Delsarte–Yudin bounds for 101 particles on the sphere S² with the Gaussian core exp(−20r²)

N = 101 classical particles lie on the unit sphere in ℝ³, and r is the chord between two. The energy E sums exp(−20r²) over all 5050 pairs, and E₀ is its minimum.

Bounds are rounded outwards (lower ones down, upper ones up). Gaps come from the printed bounds, and shares of the gap are rounded so that they add up.

With t = x·y = 1 − r²/2, a pair has f(t) = exp(40t − 40). The zonal polynomials of S² are P₁ = t, P₂ = (3t² − 1)/2, P₃ = (5t³ − 3t)/2, P₄ = (35t⁴ − 30t² + 3)/8, P₅ = (63t⁵ − 70t³ + 15t)/8, P₆ = (231t⁶ − 315t⁴ + 105t² − 5)/16, P₇ = (429t⁷ − 693t⁵ + 315t³ − 35t)/16, … By the addition theorem, each structure factor S_k = 1 + (2/101) Σ_pairs P_k(t) is a sum of squares. For h = Σ c_k P_k,
E = 5100.5 c₀ − 50.5 h(1) + Σ_pairs (f − h) + 50.5 Σ_(k≥1) c_k S_k,
so E₀ ≥ 5100.5 c₀ − 50.5 h(1) if h ≤ f and c₁, c₂, … ≥ 0.

Where should h touch f? The uniform moments are ⟨t^j⟩ = 0, 1/3, 0, 1/5, 0, 1/7, 0, 1/9, 0, … If S₁ to S_m vanished, a particle's 100 partners would have Σ t^j = 101⟨t^j⟩ − 1 = −1, 98/3, −1, 96/5, −1, 94/7, −1, 92/9, −1, … up to j = m. Rule m, the Gauss or Radau quadrature for these sums, puts w partners at each root t of a polynomial. As f's derivatives are nonnegative, its Hermite interpolant there is an h ≤ f. Each has c_k ≥ 0, and proves E₀ ≥ 50.5 Σ w f. The last column is the rule's own 1 + Σ w P_(m+1)(t), which no real configuration can make negative. The table skips some m, and its entries are calculated from the unrounded t and w.
m | polynomial | t (w) | f(t) | lower bound | S_(m+1)
1 | 100t + 1 | −0.010 (100) | 2.8×10⁻¹⁸ | 1×10⁻¹⁴ | −49
2 | (t + 1)(297t − 95) | −1 (24.99), 0.320 (75.01) | 1.8×10⁻³⁵, 1.531×10⁻¹² | 5×10⁻⁹ | −54
3 | 291t² + 6t − 95 | −0.582 (49.97), 0.561 (50.03) | 3.3×10⁻²⁸, 2.379×10⁻⁸ | 6×10⁻⁵ | −37
4 | (t + 1)(475t² − 178t − 95) | −1 (11.1), −0.298 (51.21), 0.672 (37.69) | 1.8×10⁻³⁵, 2.9×10⁻²³, 2.025×10⁻⁶ | 0.003 | −40
6 | (t + 1)(3115t³ − 1215t² − 1335t + 243) | −1 (6.24), −0.580 (32.83), 0.167 (38.77), 0.803 (22.17) | 1.8×10⁻³⁵, 3.5×10⁻²⁸, 3.4×10⁻¹⁵, 0.0003758 | 0.4 | −32
7 | 2975t⁴ + 140t³ − 2490t² − 60t + 243 | −0.863 (17.35), −0.348 (32.53), 0.324 (32.55), 0.840 (17.56) | 4.4×10⁻³³, 3.8×10⁻²⁴, 1.789×10⁻¹², 0.001666 | 1.4 | −26
12 | degree 7 | −1 (2.02), −0.857 (11.85), −0.547 (18.88), −0.134 (22.17), 0.302 (21.09), 0.674 (15.91), 0.914 (8.08) | 1.8×10⁻³⁵, 5.6×10⁻³³, 1.3×10⁻²⁷, 2.0×10⁻²⁰, 7.402×10⁻¹³, 2.174×10⁻⁶, 0.03191 | 13.02 | −19
17 | degree 9 | −0.971 (3.75), −0.850 (8.37), …, 0.529 (13.48), 0.766 (10.24), 0.928 (6.02) | 5.8×10⁻³⁵, 7.3×10⁻³³, …, 6.616×10⁻⁹, 8.570×10⁻⁵, 0.05653 | 17.227 | −1.0
18 | degree 10 | −1 (0.51), −0.957 (4.05), …, 0.530 (13.41), 0.766 (10.21), 0.928 (6.01) | 1.8×10⁻³⁵, 1.0×10⁻³⁴, …, 6.934×10⁻⁹, 8.671×10⁻⁵, 0.05659 | 17.234 | 17
At m = 19, the rule has a root outside (−1, 1). Rule 18 has S₂₀ = 8.4, S₂₁ = −12, S₂₂ = 2.1, S₂₃ = −2.0, S₂₄ = 0.94.

Rule 18 violates S₂₁ ≥ 0. Linear programs go further, with h ≤ f proved in interval arithmetic.
degree | k > 18 held at S_k ≈ 0 | nearest shells t (w) with w ≥ 0.01, uncertified | lower bound | next S_k ≤ −0.002 (k ≤ 46) | seconds
21 | 21 | 0.533 (13.23), 0.767 (10.16), 0.928 (6.01) | 17.245 | S₂₂ = −6.1 | 0.09
22 | 21, 22 | 0.535 (13.08), 0.767 (10.13), 0.928 (6) | 17.249 | S₂₃ = −9.4 | 0.09
23 | 21, 22, 23 | 0.545 (12.1), 0.769 (9.96), 0.928 (5.98) | 17.275 | S₂₄ = −6.5 | 0.1
24 | 20, 21, 22, 23, 24 | 0.556 (10.72), 0.77 (9.85), 0.928 (5.97) | 17.284 | S₂₅ = −9.5 | 0.1
46 | 20, 21, 22, 23, 24, 25, 26, 27, 28, 29, 30, 31, 34, 35, 39, 40, 41, 42, 43, 44, 45 | 0.727 (5.51), 0.793 (5.48), 0.929 (5.85) | 17.382 | – | 0.2

The best of 1000 numerical descents has, numerically, the point group D3, 18 kinds of site and the Delaunay coordinations 5 (×12), 6 (×89), with t from −1 to 0.940. Its verified energy gives 17.382 ≤ E₀ ≤ 17.671. Relative to the upper bound, the gap is 100% at degree 1, 100% at 2, 100% at 3, 100% at 4, 98% at 6, 92% at 7, 26% at 12, 2.5% at 17, 2.5% at 18, 2.4% at 21, 2.4% at 22, 2.2% at 23, 2.2% at 24 and 1.6% at 46.

Of the remaining gap of 0.289, Σ (f − h) supplies 40.4% (all shares are uncertified, and from unrounded values). Here the trial's pairs are assigned to the relaxed optimum's nearest shell in t, for the first 7 of 20:
r | partners, relaxed | partners, trial | share of gap
0.377 | 5.85 | 5.88 | 35.8%
0.643 | 5.48 | 5.7 | 3.6%
0.739 | 5.51 | 5.58 | 0.6%
0.959 | 9.90 | 9.74 | 0.3%
1.075 | 4.97 | 5.52 | under 0.1%
1.223 | 5.21 | 4.4 | under 0.1%
1.262 | 7.46 | 7.72 | under 0.1%
The S_k supply 59.6%, with 28.2% from those that the next table leaves out. Forbidding P_k at degree 46 adds the last column to the relative gap. A 0 means zero within the solvers' tolerance.
k | c_k | relaxed S_k | trial S_k | share of gap | loss
1 | 0.0282 | 0 | 0 | 0% | 98%
2 | 0.0444 | 0 | 2.9×10⁻⁷ | under 0.1% | 98%
14 | 0.00812 | 0 | 0.066 | 9.4% | 12%
16 | 0.00183 | 0 | 0.030 | 1.0% | 2.7%
17 | 0.000511 | 0 | 0.88 | 7.9% | 0.59%
18 | 0 | 5.7 | 6.6 | 0% | 0
19 | 0 | 10 | 6.6 | 0% | 0
20 | 0.000243 | 0 | 0.17 | 0.7% | 0.068%
21 | 0.000551 | 0 | 0.50 | 4.8% | 0.45%
22 | 0.000792 | 0 | 0.54 | 7.6% | 0.38%

No slack term can exceed the gap, so a ground state has every r ≥ 0.08 (by interval bounds on the last f − h; the trial's least is 0.345) and S₁ ≤ 0.289/(50.5c₁) ≤ 0.21, or |Σx| ≤ 4.7.